The 2pσ level of NaHe¹²⁺ at R = 2 bohr

An electron in ℝ³ has H = −½Δ − 11/r_A − 2/r_B in atomic units, with A and B fixed 2 apart. In ξ = (r_A+r_B)/2 and η = (r_B−r_A)/2, 2pσ has axial angular momentum m = 0, no node in ξ and one node in η. We enclose the 2pσ eigenvalue E.

Bounds are rounded outwards (lower ones down, upper ones up). Gaps and percentages come from the printed numbers, unless stated otherwise.

At R = 0 the level is the 2p state of charge 13, at −169/8. 1sσ and 2pσ never cross, so at large R they end at −121/2 (n = 1 on A) and −121/8 (n = 2 on A), 2pσ with parabolic numbers n₁ = 0, n₂ = 1. The multipole series −121/8 − 2/R − 6/(11R²) − 12/(121R³) estimates −16.2738, without proof.

With E = −(1/2)p², 2r_Ar_B(H−E) splits into
X = −∂(ξ²−1)∂ + p²(ξ²−1) − 26ξ on ξ > 1 and Y = −∂(1−η²)∂ + p²(1−η²) − 18η on |η| < 1.
Let α be X's lowest eigenvalue, and β Y's second. Both grow with p, and they cancel at the p of 2pσ. So any p and λ with α ≥ λ ≥ −β prove E ≥ −(1/2)p², and the reverse inequalities prove the reverse.

For a lower bound take p = 5.75 and λ = −16, and put ν = 26/2p = 52/23 and x = 11.5(ξ−1). Expand in Laguerre functions, f = e^(−x/2) Σ cₖLₖ(x). X is the diagonal 23(k+1/2) − ν(ν−1) − 26, plus D†D with D = x d/dx + x/2 − 29/23. D†D is a sum of squares that link neighbouring k. Dropping the squares that reach k ≥ 2 can only lower X + 16. It leaves a diagonal tail ≥ 44.6 and this form, exact in the proof and rounded here:
−1.351c₀² + 21.65c₁² + (1.261c₀ + c₁)².
Gaussian elimination, here and below on the exact form, gives the pivots 0.239 (c₀), 16.0 (c₁). Each negative one counts an eigenvalue under λ, and with no negative pivot, α ≥ −16.

On series Σ (2l+1)uₗPₗ(η) of Legendre polynomials, Y − 16 has the form Σ [(2l+1)(l²+l−34)uₗ² + 18(l+1)(uₗ−uₗ₊₁)² + 33.0625(l+1)(l+2)(uₗ−uₗ₊₂)²/(2l+3)]. Dropping the squares that reach l ≥ 9 leaves a tail ≥ 56 and this symmetric 9×9 band matrix:
l | diagonal | to l+1 | to l+2 | pivot
0 | 6.042 | −18 | −22.04 | 6.04
1 | −2.325 | −36 | −39.68 | −56.0
2 | 28.72 | −54 | −56.68 | 133
3 | 85.15 | −72 | −73.47 | 111
4 | 182.8 | −90 | −90.17 | 121
5 | 334.3 | −108 | −106.8 | 141
6 | 551.6 | −126 | −123.4 | 182
7 | 706.8 | −144 | – | 185
8 | 913.4 | – | – | 219
With one negative pivot, β ≥ 16 and E ≥ −(1/2)(5.75)² ≥ −16.54.

For an upper bound keep every square, but set the coefficients with k ≥ 2 or l ≥ 9 to zero, which can only raise α and β. At p = 5.7, λ = −15.95 and ν = 130/57, X + 15.95 gives
−1.571c₀² + 21.23c₁² + (1.281c₀ + c₁)² + (0.2807c₁)²,
with pivots 0.0693 (c₀), −1.36 (c₁), so α < −15.95. Y − 15.95 gives Σ [(2l+1)(l²+l−33.95)uₗ² + 18(l+1)(uₗ−uₗ₊₁)² + 32.49(l+1)(l+2)(uₗ−uₗ₊₂)²/(2l+3)]:
l | diagonal | to l+1 | to l+2 | pivot
0 | 5.71 | −18 | −21.66 | 5.71
1 | −2.862 | −36 | −38.99 | −59.6
2 | 27.61 | −54 | −55.70 | 128
3 | 83.54 | −72 | −72.2 | 107
4 | 180.8 | −90 | −88.61 | 116
5 | 331.7 | −108 | −105.0 | 128
6 | 548.6 | −126 | −121.3 | 136
7 | 843.3 | −144 | – | 102
8 | 1228 | – | – | −530
With 2 negative pivots, β < 15.95 and E < −16.24.

Keeping N Laguerre and L Legendre terms, and tuning p, gives these bounds on E. The spreads are the distances between the two bounds on α, and on β, at the true p.
N | L | α spread | β spread | lower | upper | gap/(−E) | time
0 | 0 | – | – | −219 | none | – | 8 ms
2 | 3 | 0.0003 | 33 | −127 | −9 | 725% | 10 ms
2 | 5 | 0.0003 | 9 | −27.4 | −13.7 | 84% | 10 ms
2 | 7 | 0.0003 | 3 | −18.4 | −15.9 | 15% | 10 ms
2 | 9 | 0.0003 | 0.1 | −16.365 | −16.266 | 0.61% | 10 ms
2 | 11 | 0.0003 | 0.002 | −16.2789 | −16.2772 | 0.010% | 7 ms
3 | 13 | 2×10⁻⁷ | 1×10⁻⁵ | −16.2773753 | −16.2773660 | 5.7×10⁻⁵% | 9 ms
3 | 15 | 2×10⁻⁷ | 4×10⁻⁸ | −16.27736679 | −16.27736659 | 1.2×10⁻⁶% | 7 ms
The first row, with no squares, solves 2p + 13/p − 169/p² = 42. With long cuts but one whole group of squares omitted, the bound is −95.0 without p²(1−η²) (484% too low), −63.8 without 18(1−η) (292% too low) and −17.4 without D†D (6.9% too low). The estimate −16.2738 was 0.022% too high.

Uncertified, the eigenfunctions of X and Y for 2pσ have ⟨ξ⟩ = 1.098, ⟨ξ²⟩ = 1.216, ⟨η⟩ = 0.715 and ⟨η²⟩ = 0.552. So ⟨1/r_A⟩ = (1.098 + 0.715)/(1.216 − 0.552) = 2.73, ⟨1/r_B⟩ = (1.098 − 0.715)/(1.216 − 0.552) = 0.577. Their unrounded values give ⟨−½Δ⟩ = 15.0 and, by the virial theorem, dE/dR = 0.66.

Changing B's charge at R = 2, cuts that reach a gap of 0.01% before rounding give:
Z_B | p | N | L | E
0 | 5.5 | 2 | 11 | [−15.127, −15.124]
0.5 | 5.6 | 2 | 11 | [−15.414, −15.412]
1 | 5.6 | 2 | 11 | [−15.702, −15.700]
1.5 | 5.7 | 2 | 11 | [−15.991, −15.988]
2 | 5.7 | 2 | 11 | [−16.279, −16.277]
2.5 | 5.8 | 2 | 12 | [−16.567, −16.566]
3 | 5.8 | 2 | 12 | [−16.857, −16.855]